Relaxation rate of a birth–death process with cooperatively repressed production

A count n = 0, 1, 2, … rises by one at rate b(n) = n + 100/(n² + 1) (division + cooperatively repressed production) and falls by one at rate d(n) = 2 min(n, 6) + 3 max(n − 6, 0) (service + impatience). Bound the generator's gap Δ, with no cut-off on n.

Bounds are rounded outwards (lower ones down, upper ones up), and the constant B in Hardy's inequality is rounded up. Percentages come from the printed bounds.

For any observable f, the differences f(n+1) − f(n) decay under a tridiagonal matrix whose row n is −d(n), a(n) = b(n) + d(n+1), −b(n+1). Constants drop out, so its lowest level is Δ. A positive trial vector with successive ratios v(n) gives Chen's Barta-type bound Δ ≥ inf κ(n), κ = a(n) − d(n)/v(n−1) − b(n+1)v(n).
With v = 1, κ = (2n⁴ + 4n³ + 6n² + 204n + 104)/[(n² + 1)(n² + 2n + 2)] for n ≥ 6, and runs 51, 31, 11, 87/17, 3.04, 2.14, …. Its infimum is the limit n → ∞, so Δ ≥ 2.
With v = 10/9, κ = (17n⁵ + 150n⁴ + 283n³ − 618n² + 18266n + 8232)/[90(n² + 1)(n² + 2n + 2)] for n ≥ 6, and runs 136/3, 28.76, 448/45, 4.620, 2.853, 2.176, 2.903, 2.902, …. Its least value is at n = 5, so Δ ≥ 2.17.

From π(n+1)/π(n) = b(n)/d(n+1), the equilibrium π runs 0.000061, 0.0031, 0.039, 0.143, 0.232, 0.229, 0.169, 0.098, 0.049, 0.022, 0.0095, 0.0039, …, with median 5. Hardy's inequality gives Δ ≥ 1/(4B), where B is the largest product of a tail's probability and the resistance Σ1/(πb) between it and the median. From the unrounded π, the largest on each side are 0.4167 × 0.4363 for n ≤ 4 and 0.1851 × 1.173 for n ≥ 7. So Δ ≥ 1/(4 × 0.218) ≥ 1.14.

To force κ ≥ x, take p(n) = b(n+1)v(n) from the pivots p(n) = a(n) − x − b(n)d(n)/p(n−1). Long values of b, d and a are shown to five digits, but used unrounded:
n | b | d | a | p at x = 3.09, rounded down | at 3.11, up
0 | 100 | 0 | 102 | 98.91 | 98.89
1 | 51 | 2 | 55 | 50.87 | 50.86
2 | 22 | 4 | 28 | 23.18 | 23.16
3 | 13 | 6 | 21 | 14.54 | 14.53
4 | 168/17 | 8 | 338/17 | 11.35 | 11.34
5 | 115/13 | 10 | 271/13 | 9.962 | 9.936
6 | 322/37 | 12 | 877/37 | 10.12 | 10.09
7 | 9 | 15 | 27 | 10.57 | 10.52
8 | 124/13 | 18 | 397/13 | 11.2 | 11.11
9 | 419/41 | 21 | 1403/41 | 11.96 | 11.8
10 | 1110/101 | 24 | 3837/101 | 12.84 | 12.53
11 | 721/61 | 27 | 2551/61 | 13.87 | 13.25
12 | 368/29 | 30 | 1325/29 | 15.15 | 13.85
13 | 231/17 | 33 | 843/17 | 16.9 | 14.11
14 | 2858/197 | 36 | 53.508 | 19.51 | 13.39
15 | 1745/113 | 39 | 6491/113 | – | 9.355
16 | 4212/257 | 42 | 61.389 | – | −15.3
As p(14) ≥ (5/4)b(15), continue with v = 5/4. Then κ(15 + j) − 3.09 ≥ (35j⁵ + 2441j⁴ + 67307j³ + 911523j² + 6027152j + 15485222)/[100(j² + 32j + 257)(j² + 30j + 226)] ≥ 0, so Δ ≥ 3.09. The pivot −15.3 shows that a finite block has a level at or below 3.11, so Δ ≤ 3.11.

The same two tests, with x optimized:
pivots kept | tail v | Δ ≥ | Δ ≤ | width over the best upper bound | seconds
3 | 21/20 | 2.18 | 25.0 | 736% | 0.2
7 | 8/7 | 2.97 | 4.95 | 64% | 0.2
10 | 11/10 | 3.086 | 3.44 | 11% | 0.2
13 | 11/10 | 3.0959 | 3.153 | 1.8% | 0.2
16 | 21/20 | 3.10047 | 3.1065 | 0.19% | 0.2
20 | 21/20 | 3.10053 | 3.10077 | 0.0077% | 0.2
23 | 21/20 | 3.10053 | 3.10056 | <0.001% | 0.1

So 3.10053 ≤ Δ ≤ 3.10056, a width of under 0.001% of the upper bound. Hardy reaches 37% of that bound, and v = 10/9 reaches 70%. The test function n has ⟨b⟩/Var n ≈ 10.4/3.08, about 1.09 times that bound (uncertified).